Completing the square for a quadratic-plus-quartic potential on the half-line

(a) A particle on the half-line x > 0, with ψ(0) = 0, has H = −d²/dx² + V with V = 2x⁴ − x²/4 (ħ²/2m = 1). E₀ is its lowest energy. Bound E₀ from below by factorizing H, and from above by a trial state.
(b) As in (a), with V = 2x⁴ − 9x².

Bounds are rounded outwards (lower ones down, upper ones up). Gaps, and the percentages by which bounds miss, come from the rounded numbers as printed.

(a) Writing ψ = xf(x) makes f a radial function in 3 dimensions, with ∇²f = f″ + 2f′/x and weight x².

For real W(x), integrating ‖f′ + Wf‖² by parts gives H = A†A + U, with A = d/dx + W and U = V + div W − W², where div W = W′ + 2W/x (it is enough to treat f that vanish near x = 0). As A†A ≥ 0, E₀ ≥ inf U, and a number lies under U if the difference can be written with no negative term.

With W = ax, U = 2x⁴ − (a² + 1/4)x² + 3a, and inf U is largest near a = 1.77. For W = 5x/3,
  div W = 5 and W² = 25x²/9
  U = 2x⁴ − 109x²/36 + 5
  U − 23/6 = 2x⁴ − 109x²/36 + 7/6 = 2(x² − 109/144)² + 215/10368 ≥ 0
so E₀ ≥ 23/6 > 3.833.

With W = bx² + a, U = (2 − b²)x⁴ − (2ab + 1/4)x² + 4bx − a² + 2a/x, and inf U is largest near a = 0.659 and b = 1.38. For W = 11x²/8 + 5/8,
  div W = 11x/2 + 5/(4x) and W² = 121x⁴/64 + 55x²/32 + 25/64
  U = 7x⁴/64 − 63x²/32 + 11x/2 − 25/64 + 5/(4x)
  x(U − 273/64) = 7x⁵/64 − 63x³/32 + 11x²/2 − 149x/32 + 5/4 = (x − 2/3)²[(x − 2)²(7x/64 + 7/12) + 7x/96 + 95/256] + (2075/6912)(x − 2/5)² ≥ 0
so E₀ ≥ 273/64 > 4.265.

Upper bound. The mean energy of any trial state is at least E₀. The state f = e^(−ax²/2) has ⟨xⁿ⁺²⟩/⟨xⁿ⟩ = (n + 3)/(2a), and kinetic energy 3a/2. So ⟨H⟩ = 3a/2 + 15/(2a²) − 3/(8a), which has a minimum near a = 2.12, and a = 2 gives E₀ ≤ 3 + 15/8 − 3/16 = 75/16 < 4.688.

A more flexible state does better. Take f = (1 + 4x²/5)φ with φ = e^(−3x²/2), so that f′/φ = −12x³/5 − 7x/5. Averaging over the normalized φ², ⟨xⁿ⁺²⟩/⟨xⁿ⟩ = (n + 3)/6, so ⟨x²⟩ = 1/2, ⟨x⁴⟩ = 5/12, ⟨x⁶⟩ = 35/72 and ⟨x⁸⟩ = 35/48. Then
  norm = ⟨16x⁴/25 + 8x²/5 + 1⟩ = 4/15 + 4/5 + 1 = 31/15
  kinetic = ⟨144x⁶/25 + 168x⁴/25 + 49x²/25⟩ = 14/5 + 14/5 + 49/50 = 329/50
  potential = ⟨32x⁸/25 + 76x⁶/25 + 8x⁴/5 − x²/4⟩ = 14/15 + 133/90 + 2/3 − 1/8 = 1063/360
and E₀ ≤ (329/50 + 1063/360)/(31/15) = 17159/3720 < 4.613.

So 4.265 ≤ E₀ ≤ 4.613, a gap of 7.5% of the zero-point energy (4.61). Numerically (uncertified) E₀ ≈ 4.6066. On the same scale the lower bounds 3.833 and 4.265 miss it by 17% and 7.4%, and the upper bounds 4.688 and 4.613 by 1.8% and 0.14%. In the numerical state, and for the last W, ⟨A†A⟩ makes up 4% of E₀ − 273/64 and ⟨U − 273/64⟩ the other 96%.

(b) With W = ax², U = (2 − a²)x⁴ − 9x² + 4ax, and inf U is largest near a = 0.530. For W = x²/2,
  div W = 2x and W² = x⁴/4
  U = 7x⁴/4 − 9x² + 2x
  U + 43/5 = 7x⁴/4 − 9x² + 2x + 43/5 = x(x − 3/2)²(7x/4 + 21/4) + (45/16)(x − 157/90)² + 119/2880 ≥ 0
so E₀ ≥ −43/5 = −8.6.

With W = bx² + ax, U = (2 − b²)x⁴ − 2abx³ − (a² + 9)x² + 4bx + 3a, and inf U is largest near a = −1.45 and b = 1.41. For W = 4x²/3 − 4x/3,
  div W = 16x/3 − 4 and W² = 16x⁴/9 − 32x³/9 + 16x²/9
  U = 2x⁴/9 + 32x³/9 − 97x²/9 + 16x/3 − 4
  U + 57/8 = 2x⁴/9 + 32x³/9 − 97x²/9 + 16x/3 + 25/8 = (x − 3/2)²(2x²/9 + 38x/9 + 25/18) ≥ 0
so E₀ ≥ −57/8 > −7.13.

Upper bound. Take f = φ = x³ e^(−x²), so that f′/φ = 3/x − 2x. Averaging over the normalized φ², ⟨xⁿ⁺²⟩/⟨xⁿ⟩ = (n + 9)/4, so ⟨1/x²⟩ = 4/7, ⟨x²⟩ = 9/4 and ⟨x⁴⟩ = 99/16. Then
  kinetic = ⟨4x² − 12 + 9/x²⟩ = 9 − 12 + 36/7 = 15/7
  potential = ⟨2x⁴ − 9x²⟩ = 99/8 − 81/4 = −63/8
and E₀ ≤ 15/7 − 63/8 = −321/56 < −5.73.

So −7.13 ≤ E₀ ≤ −5.73, a gap of 35% of the zero-point energy (4.03). Numerically (uncertified) E₀ ≈ −6.100. On the same scale the lower bounds −8.60 and −7.13 miss it by 62% and 26%, and the upper by 9.2%. In the numerical state, and for the last W, ⟨A†A⟩ makes up 10% of E₀ + 57/8 and ⟨U + 57/8⟩ the other 90%.